Boundary terms in a cluster bound for the pair-hopping model on a chain with four-rings and four sites per cell at n = 1

Spin-½ electrons move on an infinite one-dimensional lattice with sites A, B, C and D in each cell. Each cell's bonds, with the far end's cell offset in brackets, are of five types:
  α: A–C
  β: A–D
  γ: B–C
  δ: A–B(1), B–A(1)
  ζ: B–B(1)
Coordination numbers are 4 for A, 5 for B, 2 for C, and 1 for D.

  H = Σ_bonds [−t T_ij − W P_ij] + Σ_sites (U/2) q_i²,

with T_ij = Σ_σ (c†_iσ c_jσ + h.c.), q_i = n_i − 1 and P_ij = c†_i↑ c†_i↓ c_j↓ c_j↑ + h.c. Here t = 1, W = −2 and U = −2. There is n = 1 electron per site, and e is the ground-state energy per site.

Take the cluster A0 B0 C0 D0 A1 B1, with sites numbered 1 to 6 in that order. Sites are named by position, so B1 is site B of cell 1. Which equalities between the means of equivalent operators raise its lower bound on e most, starting from equal weights?

Bounds are rounded outwards (lower ones down, upper ones up). Gaps and percentages come from the printed numbers.

Averaging a ground state over the lattice's symmetries keeps its energy and gives equivalent terms equal means. So if a cluster operator h has the same total coefficient, for each type of term, as one cell of H, then 4e = ⟨h⟩, which is at least the lowest level λ of h over all sectors of particle number and Sᶻ. Particle–hole symmetry makes a chemical potential unnecessary. A cluster's means refer to the lowest state of h, or to a mixture if there are several. The cluster has the bonds α 13, β 14, γ 23, δ 16 25, ζ 26. Equal weights give
  h = −(T_13 + T_14 + T_16 + T_23 + T_25 + T_26) − 0.5(q_1² + q_2² + q_5² + q_6²) − (q_3² + q_4²) + 2(P_13 + P_14 + P_16 + P_23 + P_25 + P_26),
and e ≥ −2.9177. The largest sector has 400 states. Some of the means that should agree are (uncertified)
  P_16 −0.594, P_25 −0.702.

Upper bounds come from trial states. Uncorrelated sites, filled at random so as to minimize just the on-site terms, have energy −1. A BCS state (on-site pair amplitudes up to 0.49) gives e ≤ −1.8761. Matrix-product states of bond dimension 16, 40 and 100 give e ≤ −2.6764, −2.6861 and −2.6892. A gap is the distance from a lower bound to −2.6892, relative to the energy −1 + 2.6892 = 1.6892 gained over the uncorrelated sites.

If operators F and G are equivalent in the lattice, a multiple of F − G may be added to h, and the best one forces ⟨F⟩ = ⟨G⟩. We write R_kij = c†_k↑ c†_k↓ (c_i↓ c_j↑ + c_j↓ c_i↑) + h.c. For the five types of operator whose means disagree most, among simple ones on up to three orbitals, imposing just the most violated relation gives
  q_1 q_6 − q_2 q_5, with mean 0.163: e ≥ −2.9124;
  q_1 q_2 − q_5 q_6, with mean 0.152: e ≥ −2.9110;
  P_56 − P_12, with mean 0.131: e ≥ −2.9015;
  P_16 − P_25, with mean 0.108: e ≥ −2.9101;
  q_2 T_56 − q_6 T_12, with mean 0.013: e ≥ −2.9177.
Each step below makes such trials and keeps the best, reoptimizing all coefficients. An arrow is a translation, and ~ another symmetry.
step | F | G | their sites | ⟨F⟩, ⟨G⟩ before | both after | lower bound | its rise as a share of the starting gap
1 | P_56 | P_12 | A1 B1 → A0 B0 | 0.542, 0.411 | 0.459 | −2.9015 | 7.1%
2 | q_1 q_6 | q_2 q_5 | A0 B1 ~ B0 A1 | −0.327, −0.450 | −0.375 | −2.8986 | 1.3%
3 | P_25 | P_16 | B0 A1 ~ A0 B1 | −0.641, −0.660 | −0.649 | −2.8949 | 1.6%
4 | q_1 q_2 | q_5 q_6 | A0 B0 → A1 B1 | −0.021, −0.034 | −0.023 | −2.8946 | 0.1%
5 | q_5² q_6² | q_1² q_2² | A1 B1 → A0 B0 | 0.993, 0.989 | 0.990 | −2.8938 | 0.4%
6 | R_256 | R_612 | B0 A1 B1 ~ B1 A0 B0 | 0.027, 0.004 | 0.014 | −2.8937 | 0.04%
7 | q_2² q_5² | q_1² q_6² | B0 A1 ~ A0 B1 | 0.995, 0.990 | 0.992 | −2.8935 | 0.1%
8 | q_6² T_25 | q_2² T_16 | B1 B0 A1 ~ B0 A0 B1 | 0.025, 0.019 | 0.022 | −2.8934 | 0.04%
9 | q_1 T_56 | q_5 T_12 | A0 A1 B1 ~ A1 A0 B0 | 0.0005, −0.010 | −0.005 | −2.8934 | 0%

At step 3 the largest mismatch, 0.025 between q_2 T_56 and q_6 T_12, would have gained 0.0001, against 0.0037 for the one kept. Steps 1, 2, 4, 5, 6, 7, 8 and 9 bring in operators that h did not contain. Rounded to three decimals, the final certificate adds to h
  1.302(P_56 − P_12) + 0.922(q_1 q_6 − q_2 q_5) + 1.457(P_25 − P_16) + 0.136(q_1 q_2 − q_5 q_6) + 0.856(q_5² q_6² − q_1² q_2²) + 0.045(R_256 − R_612) + 0.513(q_2² q_5² − q_1² q_6²) + 0.169(q_6² T_25 − q_2² T_16) + 0.011(q_1 T_56 − q_5 T_12).
With 0, 1, 2, … electrons the lowest levels are about −4.00, −5.86, −9.43, −9.82, −11.573, −11.573, −11.573, −11.573, −11.573, −9.82, −9.43, −5.86, −4.00. The proved minimum gives e ≥ −11.5733/4 ≥ −2.8934.

Optimizing the weights of H's terms imposes 4 relations and gives −2.9091. Whole families, with S_i the spin at i, X_ij = Σ_σ (c†_iσ c_jσ + h.c.)(n_i,−σ − ½), Y_ij = Σ_σ (c†_iσ c_jσ + h.c.)(n_i,−σ − n_j,−σ)² and S_ij = ½ c†_i σ c_j + h.c. (σ being the Pauli matrices), add to that:
family | more relations | lower bound | share of that gap closed
+ q_i q_j | 2 | −2.8963 | 5.8%
+ P_ij | 1 | −2.8982 | 5.0%
+ S_k·S_ij | 2 | −2.9088 | 0.1%
+ q_k² T_ij | 4 | −2.9090 | 0.05%
+ R_kij | 2 | −2.9090 | 0.05%
+ q_k² S_i·S_j | 6 | −2.9090 | 0.05%
+ the families on up to two orbitals together | 10 | −2.8933 | 7.2%
+ the families on up to three orbitals together | 26 | −2.8926 | 7.5%
The single families' largest mismatches at the optimized weights are q_1 q_2 0.016 against q_5 q_6 −0.136; P_56 0.531 against P_12 0.437; S_6·S_12 0.0003 against S_2·S_56 −0.002; q_2² T_16 0.023 against q_6² T_25 0.022; R_256 0.027 against R_612 0.003; q_6² S_1·S_2 −0.00001 against q_2² S_5·S_6 −0.0003.
The families X_ij, q_k T_ij, S_i·S_j, q_i² q_j² and Y_ij, with nine relations in all, gain next to nothing alone and have no row. The last row took 2 s from a warm start, and the nine chosen relations reach 97% of its gain over their starting point.

The gap 0.2034 of the best bound splits among the terms of H by the difference of their uncertified means:
term | coefficient per site | mean in the bound | in the best trial state | part of the gap
T_ij on β bonds | −0.25 | 0.0231 | 0.0092 | 0.003
P_ij on β bonds | 0.5 | −0.6383 | −0.6568 | −0.009
P_ij on δ bonds | 1 | −0.6502 | −0.4917 | 0.159
T_ij on ζ bonds | −0.25 | 0.0286 | 0.0150 | 0.003
P_ij on ζ bonds | 0.5 | −0.6142 | −0.5155 | 0.049
Nine smaller terms, not listed, make up −0.002.

Result: −2.8926 ≤ e ≤ −2.6892, a gap of 12%. The lower bound comes from adding the families on up to three orbitals together, by a separate certificate that is not shown. The best mean-field energy found, −1.8761, is too high by 0.8131 to 1.0165.